Charge transfer with five strictly correlated electrons on 11 sites of a square lattice

A finite lattice model has five electrons, at most one per site. The sites are A (1,0), B (0,1), C (1,1), D (3,0), E (4,0), F (5,0), G (6,0), H (3,1), J (4,1), K (5,1), L (6,1):

    A   D E F G
  B C   H J K L

The Coulomb pair energy 36/r is rounded to w = 36, 25, 18, 16, 12, 11, 9, 9, 7, 7, 6, 6 at squared distances r² = 1, 2, 4, 5, 9, 10, 16, 17, 25, 26, 36, 37. For 0 ≤ x ≤ 0.9 the mean occupations are ρ = A 0.7, B 1 − x, C 1 − x, D 0.4, E 0.3, F 0.1 + x, G 0.2, H 0.5, J 0.4, K 0.3, L 0.1 + x. A plan is a mixture of configurations (lists of occupied sites) with these means, and V(x) is the least mean repulsion of any plan.

The pair energies are
   B  C  D  E  F  G  H  J  K  L
A 25 36 18 12  9  7 16 11  9  7
B    36 11  9  7  6 12  9  7  6
C       16 11  9  7 18 12  9  7
D          36 18 12 36 25 16 11
E             36 18 25 36 25 16
F                36 16 25 36 25
G                   11 16 25 36
H                      36 18 12
J                         36 18
K                            36

Lower bounds. For a potential u on the sites, let c be the least of repulsion minus summed u over the 462 configurations. Averaging over a plan gives V(x) ≥ c + Σ u_i ρ_i(x), a line of slope u_F + u_L − u_B − u_C. Each u below is optimal at the stated x, and a configuration that attains c is in brackets.
1. At x = 0, u = (49, 41, 61, 37, 33, 17, 0, 40, 35, 19, 1) has c = 199 − 223 = −24 (ABCDJ) and Σuρ = 202.5 − 84x, so V ≥ 178.5 − 84x.
2. At x = 0.9, u = (12, 0, 11, 44, 66, 83, 67, 44, 59, 76, 68) has c = 167 − 266 = −99 (ADFJL) and Σuρ = 153.7 + 140x, so V ≥ 54.7 + 140x.
3. Lines 1 and 2 cross at x ≈ 0.55, where u = (20, 0, 19, 27, 31, 26, 8, 26, 31, 27, 9) has c = 158 − 104 = 54 (ABDFJ) and Σuρ = 91.7 + 16x, so V ≥ 145.7 + 16x.
4. Lines 1 and 3 cross at x ≈ 0.33, where u = (31, 21, 41, 20, 23, 18, 0, 20, 24, 19, 1) has c = 179 − 135 = 44 (ABCEK) and Σuρ = 125.8 − 43x, so V ≥ 169.8 − 43x.
5. Lines 2 and 3 cross at x ≈ 0.73, where u = (12, 0, 11, 25, 39, 56, 40, 25, 32, 49, 41) has c = 135 − 134 = 1 (ABFHL) and Σuρ = 98.8 + 86x, so V ≥ 99.8 + 86x.
6. Lines 1 and 4 cross at x ≈ 0.21, where u = (38, 30, 50, 27, 23, 18, 0, 29, 24, 19, 1) has c = 183 − 164 = 19 (ABCDK) and Σuρ = 156 − 61x, so V ≥ 175 − 61x.
7. Lines 3 and 4 cross at x ≈ 0.41, where u = (12, 2, 22, 19, 23, 18, 0, 19, 23, 18, 0) has c = 158 − 74 = 84 (ABDFJ) and Σuρ = 72.8 − 6x, so V ≥ 156.8 − 6x.
8. Lines 3 and 5 cross at x ≈ 0.66, where u = (17, 0, 16, 25, 39, 46, 19, 23, 30, 47, 28) has c = 156 − 135 = 21 (ABDFK) and Σuρ = 98.4 + 58x, so V ≥ 119.4 + 58x.
9. Lines 2 and 5 cross at x ≈ 0.84, where u = (12, 0, 11, 25, 47, 63, 48, 25, 40, 57, 50) has c = 142 − 165 = −23 (ABFJL) and Σuρ = 110 + 102x, so V ≥ 87 + 102x.
10. Lines 1 and 6 cross at x ≈ 0.15, where u = (38, 30, 50, 26, 22, 17, 0, 29, 24, 19, 1) has c = 183 − 163 = 20 (ABCDK) and Σuρ = 155.2 − 62x, so V ≥ 175.2 − 62x.
11. Lines 4 and 6 cross at x ≈ 0.29, where u = (38, 28, 48, 27, 23, 18, 0, 27, 24, 19, 1) has c = 183 − 160 = 23 (ABCDK) and Σuρ = 151 − 57x, so V ≥ 174 − 57x.
12. Lines 4 and 7 cross at x ≈ 0.35, where u = (13, 3, 23, 20, 23, 18, 0, 20, 24, 19, 1) has c = 158 − 78 = 80 (ABDFJ) and Σuρ = 77.2 − 7x, so V ≥ 157.2 − 7x.
13. Lines 3 and 7 cross at x ≈ 0.50, where u = (20, 0, 20, 27, 31, 26, 8, 27, 31, 26, 8) has c = 158 − 104 = 54 (ABDFJ) and Σuρ = 92.8 + 14x, so V ≥ 146.8 + 14x.
14. Lines 3 and 8 cross at x ≈ 0.63, where u = (18, 0, 17, 25, 39, 36, 8, 24, 31, 37, 17) has c = 156 − 116 = 40 (ABDFK) and Σuρ = 93.7 + 36x, so V ≥ 133.7 + 36x.

Upper bounds. At both ends, and wherever the highest line changes, a plan attains it:
x = 0: 0.2 ABCEH + 0.2 ABCHK + 0.2 BCDGJ + 0.1 ABCDJ + 0.1 ABCEK + 0.1 ABCFH + 0.1 BCDJL costs 0.2·200 + 0.2·186 + 0.2·150 + 0.1·199 + 0.1·179 + 0.1·184 + 0.1·151 = 178.5.
Lines 1 and 10, x = 3.3/22 = 0.15: 0.2 BCDGJ + 0.15 ABCFH + 0.15 ABEHK + 0.15 ACEHL + 0.1 ABCDK + 0.1 ABCFJ + 0.1 BCDJL + 0.05 ABCHK costs 0.2·150 + 0.15·184 + 0.15·158 + 0.15·160 + 0.1·183 + 0.1·179 + 0.1·151 + 0.05·186 = 165.9.
Lines 10 and 6, x = 0.2: 0.2 ABEHK + 0.2 BCDGJ + 0.1 ABCDK + 0.1 ABCFH + 0.1 ABCFJ + 0.1 ACEHL + 0.1 ACFHL + 0.1 BCDJL costs 0.2·158 + 0.2·150 + 0.1·183 + 0.1·184 + 0.1·179 + 0.1·160 + 0.1·155 + 0.1·151 = 162.8.
Lines 6 and 11, x = 1/4 = 0.25: 0.2 ABEHK + 0.2 ACFHL + 0.2 BCDGJ + 0.1 ABCDK + 0.1 ABCFJ + 0.05 ABEHL + 0.05 ACEHL + 0.05 BCDFJ + 0.05 BCDJL costs 0.2·158 + 0.2·155 + 0.2·150 + 0.1·183 + 0.1·179 + 0.05·140 + 0.05·160 + 0.05·168 + 0.05·151 = 159.75.
Lines 11 and 4, x = 4.2/14 = 0.3: 0.2 ABEHK + 0.2 ACFHL + 0.2 BCDGJ + 0.1 ABCEK + 0.1 ABFHL + 0.1 ACDJL + 0.1 BCDFJ costs 0.2·158 + 0.2·155 + 0.2·150 + 0.1·179 + 0.1·135 + 0.1·161 + 0.1·168 = 156.9.
Lines 4 and 12, x = 12.6/36 = 0.35: 0.2 ABEHK + 0.15 ACFHL + 0.15 BCDFJ + 0.1 ABEHL + 0.1 ACFJL + 0.1 BCDGK + 0.05 ABFHL + 0.05 ACDGJ + 0.05 ACDJL + 0.05 BCDGJ costs 0.2·158 + 0.15·155 + 0.15·168 + 0.1·140 + 0.1·159 + 0.1·145 + 0.05·135 + 0.05·160 + 0.05·161 + 0.05·150 = 154.75.
Lines 12 and 7, x = 0.4: 0.2 ABEHK + 0.1 ABEHL + 0.1 ABFHL + 0.1 ACDGJ + 0.1 ACFHL + 0.1 ACFJL + 0.1 BCDFJ + 0.1 BCDGK + 0.1 CDFJL costs 0.2·158 + 0.1·140 + 0.1·135 + 0.1·160 + 0.1·155 + 0.1·159 + 0.1·168 + 0.1·145 + 0.1·166 = 154.4.
Lines 7 and 13, x = 10/20 = 0.5: 0.3 ABFHL + 0.3 CDFJL + 0.2 ABEHK + 0.1 ACDGJ + 0.1 ACEGK costs 0.3·135 + 0.3·166 + 0.2·158 + 0.1·160 + 0.1·159 = 153.8.
Lines 13 and 3, x = 1.1/2 = 0.55: 0.3 CDFJL + 0.25 ABFHL + 0.1 ABEHK + 0.1 AEGHK + 0.05 ABDFJ + 0.05 ABEHL + 0.05 ACDGK + 0.05 ACEGK + 0.05 ACFJL costs 0.3·166 + 0.25·135 + 0.1·158 + 0.1·166 + 0.05·158 + 0.05·140 + 0.05·155 + 0.05·159 + 0.05·159 = 154.5.
Lines 3 and 14, x = 12/20 = 0.6: 0.3 ABFHL + 0.3 CDFJL + 0.1 ABEHK + 0.1 ACEGK + 0.1 ADFJL + 0.1 AEGHK costs 0.3·135 + 0.3·166 + 0.1·158 + 0.1·159 + 0.1·167 + 0.1·166 = 155.3.
Lines 14 and 8, x = 14.3/22 = 0.65: 0.3 CDFJL + 0.25 ABFHL + 0.2 AEGHK + 0.05 ABDFK + 0.05 ABFJL + 0.05 ACEKL + 0.05 ADFJL + 0.05 AEFHL costs 0.3·166 + 0.25·135 + 0.2·166 + 0.05·156 + 0.05·142 + 0.05·168 + 0.05·167 + 0.05·174 = 157.1.
Lines 8 and 5, x = 19.6/28 = 0.7: 0.2 ABFHL + 0.2 AEGHK + 0.2 CDFJL + 0.1 ABFJL + 0.1 ADFJL + 0.1 AEFHL + 0.1 CDFKL costs 0.2·135 + 0.2·166 + 0.2·166 + 0.1·142 + 0.1·167 + 0.1·174 + 0.1·183 = 160.
Lines 5 and 9, x = 12.8/16 = 0.8: 0.2 AEFHL + 0.1 ABFJL + 0.1 ADFJL + 0.1 AEGHK + 0.1 AFGHL + 0.1 AFHKL + 0.1 BDFJL + 0.1 CDFJL + 0.1 CDFKL costs 0.2·174 + 0.1·142 + 0.1·167 + 0.1·166 + 0.1·175 + 0.1·184 + 0.1·155 + 0.1·166 + 0.1·183 = 168.6.
Lines 9 and 2, x = 32.3/38 = 0.85: 0.25 AEFHL + 0.15 AFHKL + 0.15 BDFJL + 0.1 ADFJL + 0.1 AFGJL + 0.1 CDFKL + 0.05 AEGHK + 0.05 AFGHL + 0.05 CDFJL costs 0.25·174 + 0.15·184 + 0.15·155 + 0.1·167 + 0.1·190 + 0.1·183 + 0.05·166 + 0.05·175 + 0.05·166 = 173.7.
x = 0.9: 0.3 AEFHL + 0.2 AFHKL + 0.1 ADFJL + 0.1 AFGJL + 0.1 BDFJL + 0.1 CDFKL + 0.1 DFGJL costs 0.3·174 + 0.2·184 + 0.1·167 + 0.1·190 + 0.1·155 + 0.1·183 + 0.1·222 = 180.7.
Mixing neighbouring plans attains it in between, so V is exact throughout. Its greatest sag below its end-to-end chord is 25.92, and relative to that the largest gap was 87% with 2 lines, 21% with 3 or 4, 8.2% with 5 or 6, 4.8% with 7, 2.2% with 8 and 2.0% with 9 to 13.

At a kink two potentials are optimal, so their difference stops a combination of counts n from fluctuating:
x | slope | in every optimal plan
0.15 | −84 → −62 | n(FGKL) = 1
0.2 | −62 → −61 | n(DEF) = 1
0.25 | −61 → −57 | n(BCH) = 2
0.3 | −57 → −43 | n(ABCDH) = 3
0.35 | −43 → −7 | n(ABC) = 2
0.4 | −7 → −6 | n(EFG) = 1
0.5 | −6 → 14 | n(BC) = 1
0.55 | 14 → 16 | n(KL) − n(CH) = 0
0.6 | 16 → 36 | 6n(FK) + 5n(EL) + n(BGJ) = 12, and also n(EF) = 1
0.65 | 36 → 58 | 12n(GL) + 11n(FK) + n(BDE) = 24, and also n(FGKL) = 2
0.7 | 58 → 86 | 21n(G) + 13n(L) + 10n(F) + 2n(HJK) − 5n(AC) = 20, and also n(AC) = 1
0.8 | 86 → 102 | 9n(L) + 8n(EGJK) + 7n(F) = 24, and also n(ABCDH) = 2
0.85 | 102 → 140 | n(F) − n(L) − 19n(ABC) = −19, and also n(ABC) = 1
For any bias b between 102 and 140, V(x) − bx is least at x = 0.85.